The mixture A₁₀B₅ in a three-dimensional trap, with Gaussian forces

Ten bosons A of mass 1 and five bosons B of mass 4 move in ℝ³, each with p²/2m + ½mx² (ħ = ω = 1). A pair at distance r has V = 0.2 exp(−r²/4) for AA, V = −0.8 exp(−r²/4) for AB and V = 0 for BB. E is the ground-state energy.

Bounds, including those on the pairs' levels, are rounded outwards (lower ones down, upper ones up); a tiny safety margin can shift even round values. The gap and percentages come from the printed numbers.

The total mass is 10 + 20 = 30. Post's identity makes H − 3/2 a sum of pair terms ½wp² + ½kr² + V, with k = mm′/30 and w = (m + m′)²/(30mm′). Bazley's projection certifies their levels.
pair | number | k | w | √(wk) | first order | level ≥
AA | 45 | 1/30 | 2/15 | 0.06667 | 0.1000 + 0.1089 | 0.1907
AB | 50 | 2/15 | 5/24 | 0.16667 | 0.2500 − 0.5320 | −0.3356
BB | 10 | 8/15 | 2/15 | 0.266667 | 0.4000 + 0 | 0.3999
So E ≥ 1.5 + 45 × 0.1907 − 50 × 0.3356 + 10 × 0.3999 = −2.6995.

The internal kinetic energy of A₁₀ and B₅ can be reshared, since any normalized mix of pᵢ − P/N, pⱼ − P′/N′ and two species' relative momentum is conjugate to r, with P and P′ their total momenta. A share s from N bosons of total mass M gives like pairs w = 4s/M, and n unlike pairs √w = Σ√(s(N − 1)²/Mn) + √((M + M′)²/30MM′n). A gives 0.036 (was 1/3) to AA and 0.964 (was 2/3) to AB; B gives 0.583 (was 1/3) to AB and 0.417 (was 2/3) to BB (0.27 s to optimize).
pair | w, rounded down | √(wk) | first order | level ≥
AA | 0.036 × 2/5 ≥ 0.014400 | 0.02191 | 0.0329 + 0.1592 | 0.1554
AB | [√(0.964 × 81/500) + √(0.583 × 2/125) + √(3/1000)]² ≥ 0.29870 | 0.199566 | 0.2993 − 0.4966 | −0.2518
BB | 0.417 × 1/5 ≥ 0.083400 | 0.2109 | 0.3164 + 0 | 0.3163
Now E ≥ 1.5 + 45 × 0.1554 − 50 × 0.2518 + 10 × 0.3163 = −0.9340.

From above take exp(−½Σar²), with a = 0.021 for AA, 0.22 for AB and 0.57 for BB. A pair has ⟨r²⟩ = (3/2)R and ⟨exp(−r²/4)⟩ = (1 + R/4)^(−3/2), where R is its resistance in a network of conductances a. Modes within A have stiffness 10 × 0.021 + 5 × 0.22 = 1.31 and within B have stiffness 10 × 0.22 + 5 × 0.57 = 5.05. Energies are rounded up.
pair | R | (3/4)a(1/m + 1/m′) | (3/4)kR | ⟨V⟩ | all such pairs
AA | 2/1.31 ≈ 1.5267 | 0.03150 | 0.03817 | 0.12315 | 8.67690
AB | (9/10)/1.31 + (4/5)/5.05 + 1/11.00 ≈ 0.93635 | 0.20625 | 0.09364 | −0.58354 | −14.18250
BB | 2/5.05 ≈ 0.39604 | 0.21375 | 0.15842 | 0 | 3.72170
With the centre of mass, E ≤ −0.2839.

So −0.9340 ≤ E ≤ −0.2839. The gap 0.6501 is 1.9% of the trial state's Σ|⟨V⟩| = 34.7, and resharing closed 73% of Post's. Gaussians of the unrounded widths overshoot the reshared levels by totals of 0.5847 for AA, 0.0577 for AB and 0.0006 for BB, leaving 0.0071 for the trial state's extra kinetic energy and rounding. Attraction wins, as E is below the free 22.5. Without the trap this state has internal energy −9.767 or less, so some of the atoms bind by themselves.

Changing only AB gives:
V for AB | A's share to AB | Post | reshared | upper
0.8 exp(−r²/4) | 0.51 | 47.995 | 48.250 | 49.509
−0.4 exp(−r²/4) | 0.945 | 12.495 | 13.486 | 13.935
−1.6 exp(−r²/4) | 0.979 | −34.940 | −31.615 | −30.663